Two spin-½ fermions in a harmonic trap with a barrier, in one dimension

Two spin-½ fermions (ħ = m = 1) move in the continuum on the whole line, in the potential v(x) = 0.25x² + exp(−(x − 0.5)²). They have the Gaussian repulsion w(r) = exp(−r²). E is the lowest singlet, and E′ the lowest triplet.

Bounds, including those on orbital energies and Onsager's cost, are rounded outwards (lower ones down, upper ones up). Gaps come from the printed numbers.

Cutting the line at ±6 with Neumann conditions can only lower E, and v ≥ 9.000 outside. With one or two particles out there, their repulsion dropped and the rest bounded as below, the energy is at least 0.817 + 9.000 = 9.817 or 2 × 9.000 = 18.000. So a lower bound for |x| < 6 holds on the whole line, up to 9.817.

Inside the cuts, orbitals 1 to 4 have energies of at least 0.817, 1.405, 1.988, 2.676. Dropping w gives E ≥ 2 × 0.817 = 1.634.

Onsager: w is positive definite, so the two particles with countercharges 0.7 and 0.7 at −1.25 and 0.25 have energy ≥ 0, self-terms included. In place of their repulsion, v gains 0.7w(|x + 1.25|) + 0.7w(|x − 0.25|), at a cost of ½(2 + 0.7² + 0.7²)w(0) + 0.49w(1.5) ≤ 1.542. The new levels inside the cuts give E ≥ 2 × 1.467 − 1.542 = 1.392, worse than dropping w.

A preliminary trial state gives E ≤ 2.05. Bazley's inequality w ≥ P[P(w + c)⁻¹P]⁻¹P − c holds for any projection P and shift c > 0. If P keeps the orbital products with energy under the cutoff 2.05 + c, all others stay at or above 2.05, and a finite matrix gives the bound. For the orbitals (1,1) alone, ⟨w⟩ ≈ 0.510 would become 1/0.9122 − 0.7 ≈ 0.396 at c = 0.7. The cutoff 2.75 keeps (1,1) and (1,2), where 1/(w + 0.7) ≈ [[0.912, −0.103], [−0.103, 1.055]]. From unrounded entries and orbital energies, H becomes [[2.04315, 0.10791], [0.10791, 2.48134]], which gives 2.018. The final trial state's main configurations in the first eight orbitals have these uncertified weights.
orbitals | energy | in that matrix's lowest state | in the final trial state
(1,1) | 2 × 0.817 = 1.634 | 0.9485 | 0.8836
(1,2) | 0.817 + 1.405 = 2.222 | 0.0515 | 0.0639
(2,2) | 2 × 1.405 = 2.810 | left out | 0.0221
(1,3) | 0.817 + 1.988 = 2.805 | left out | 0.0219
(3,3) | 2 × 1.988 = 3.976 | left out | 0.0023
(1,4) | 0.817 + 2.676 = 3.493 | left out | 0.0022
(2,3) | 1.405 + 1.988 = 3.393 | left out | 0.0018
all others | – | under 0.0005 | 0.0022

Rayleigh–Ritz with walls at ±6 gives upper bounds, and gaps are relative to w's effect, 0.414.
c | cutoff | Neumann states | lower | upper | gap | time
0.7 | 2.75 | 2 | 2.018 | 2.118 | 24% | 80 ms
2 | 4.05 | 7 | 2.0447 | 2.0541 | 2.3% | 60 ms
5 | 7.05 | 25 | 2.04763 | 2.04813 | 0.12% | 80 ms
10 | 12.05 | 72 | 2.047743 | 2.047758 | 0.0036% | 90 ms
So 2.047743 ≤ E ≤ 2.047758. The trial state has ⟨w⟩ ≈ 0.304 and largest natural occupations 1.924, 0.068, 0.008, under 0.001.

The same method encloses the other state.
state | bound without w (inside the cuts) | main orbitals and weight | lower | upper | minus E
lowest triplet | 2.222 | (1,2), 99% | 2.2975092 | 2.2975110 | [0.2497512, 0.2497680]

Other repulsions give:
w | E | E′ − E
0.1 exp(−r²) | [1.68494, 1.68495] | [0.54662, 0.54665]
0.25 exp(−r²) | [1.75692, 1.75693] | [0.48702, 0.48704]
0.5 exp(−r²) | [1.86733, 1.86735] | [0.39590, 0.39593]
1.5 exp(−r²) | [2.17351, 2.17353] | [0.15340, 0.15344]